⁵⁴Fe in Elliott's model with Majorana exchange and spin–orbit coupling: Casimir bounds

⁵⁴Fe is modelled as six protons and eight neutrons in the pf shell, a finite basis of ten oscillator orbitals, outside ⁴⁰Ca. In MeV,
H = −0.01 Q·Q − M − Σl·s,
where Q = Σ √(16π/5) r²Y₂ is Elliott's quadrupole operator within the shell (oscillator length 1), M sums the exchange of positions over all pairs, and Σl·s is the spin–orbit coupling. Bound the ground-state energy E.

Bounds are rounded outwards (lower ones down, upper ones up). Gaps come from the printed numbers.

E is at least the sum of the terms' separate minima, which group theory bounds. Q·Q = 4C − 3L(L + 1) ≤ 4C, with the SU(3) Casimir C = λ² + μ² + λμ + 3λ + 3μ. The orbital symmetry is a Young diagram of 14 boxes, with at most four columns (for the four spin–isospin states), the first two holding at least 8. Its greatest C comes from giving its rows to orbitals (n_z, n_x, n_y) in an extreme order, with λ = Σ(n_z − n_x) and μ = Σ(n_x − n_y). For [4 4 4 2],
4·(3,0,0) + 4·(2,1,0) + 4·(2,0,1) + 2·(1,2,0) = (30, 8, 4), so (λ, μ) = (22, 4) and C = 666.
Another order gives 4·(3,0,0) + 4·(2,1,0) + 4·(1,2,0) + 2·(2,0,1) = (28, 12, 2), so (λ, μ) = (16, 10) and C = 594.
Another order gives 4·(3,0,0) + 4·(2,1,0) + 4·(1,2,0) + 2·(0,3,0) = (24, 18, 0), so (λ, μ) = (6, 18) and C = 540.
M is fixed by the diagram, as pairs in a row minus pairs in a column: 19 − 18 = 1.
The best eight of the 40 diagrams are:
diagram | quanta | (λ, μ) | C | M | −0.04 C − M
[4 4 4 2] | (30, 8, 4) | (22, 4) | 666 | 1 | −27.64
[4 4 4 1 1] | 4·(3,0,0) + 4·(2,1,0) + 4·(2,0,1) + (1,2,0) + (1,1,1) = (30, 7, 5) | (23, 2) | 654 | −1 | −25.16
[4 4 3 3] | 4·(3,0,0) + 4·(2,1,0) + 3·(2,0,1) + 3·(1,2,0) = (29, 10, 3) | (19, 7) | 621 | −1 | −23.84
[4 4 3 2 1] | 4·(3,0,0) + 4·(2,1,0) + 3·(2,0,1) + 2·(1,2,0) + (1,1,1) = (29, 9, 4) | (20, 5) | 600 | −4 | −20
[4 4 3 1 1 1] | 4·(3,0,0) + 4·(2,1,0) + 3·(2,0,1) + (1,2,0) + (1,1,1) + (1,0,2) = (29, 7, 6) | (22, 1) | 576 | −7 | −16.04
[4 4 2 2 2] | 4·(3,0,0) + 4·(2,1,0) + 2·(2,0,1) + 2·(1,2,0) + 2·(1,1,1) = (28, 10, 4) | (18, 6) | 540 | −7 | −14.6
[4 3 3 3 1] | 4·(3,0,0) + 3·(2,1,0) + 3·(2,0,1) + 3·(1,2,0) + (1,1,1) = (28, 10, 4) | (18, 6) | 540 | −7 | −14.6
[4 4 2 2 1 1] | 4·(3,0,0) + 4·(2,1,0) + 2·(2,0,1) + 2·(1,2,0) + (1,1,1) + (1,0,2) = (28, 9, 5) | (19, 4) | 522 | −9 | −11.88

Next, l·s is 3/2 in f7/2, 1/2 in p3/2, −1 in p1/2 and −2 in f5/2. Filling in that order with protons and with neutrons, Σl·s ≤ [6·(3/2)] + [8·(3/2)] = 21. Together, E ≥ −27.64 − 1·21 = −48.64 MeV.

The density-matrix conditions DQG (⟨O†O⟩ ≥ 0 for O quadratic in the nucleon operators) and T1, T2 (⟨O†O + OO†⟩ ≥ 0 for cubic O), averaged over isospin with ⟨T²⟩ ≥ 2, treat the terms together. The caps Q·Q ≤ 2664, M ≤ 1 and Σl·s ≤ 21 can be added to them. Gaps to the best upper bound are shares of the quadrupole energy's cap, 26.64 MeV, and the relaxations' means are uncertified.
method | bound | gap | ⟨Q·Q⟩ | ⟨M⟩ | ⟨Σl·s⟩ | time
separate minima | ≥ −48.64 | 74% | – | – | – | –
DQG | ≥ −42.17 | 50% | 3826.18 | 1.96 | 1.95 | 0.2 s
DQG, caps | ≥ −37.70 | 33% | 2664.00 | −0.16 | 11.21 | 0.3 s
DQG, T1, T2 | ≥ −33.58 | 17% | 2689.83 | 0.89 | 5.78 | 29 s
DQG, T1, T2, caps | ≥ −33.57 | 17% | 2664.00 | 0.77 | 6.15 | 33 s
Hartree–Fock | ≤ −28.93 | – | 2379.98 | −0.95 | 6.09 | 0.4 s

The DQG optimum exceeds Q·Q's cap by 1162.18 and M's cap by 0.96. Adding one cap alone raises its bound to −37.70 for Q·Q and −41.87 for M, and the other changes nothing to these digits. With T1 and T2, the optimum exceeds Q·Q's cap by 25.83. In the best trial state, the terms fall short of their caps by 0.01·(2664 − 2379.98) ≈ 2.84 MeV (Q·Q), 1·(1 − (−0.95)) ≈ 1.95 MeV (M) and 1·(21 − 6.09) ≈ 14.91 MeV (Σl·s). In all, −33.57 ≤ E ≤ −28.93 MeV, with the lower bound from the row for DQG, T1, T2 and caps, whose own certificate isn't printed.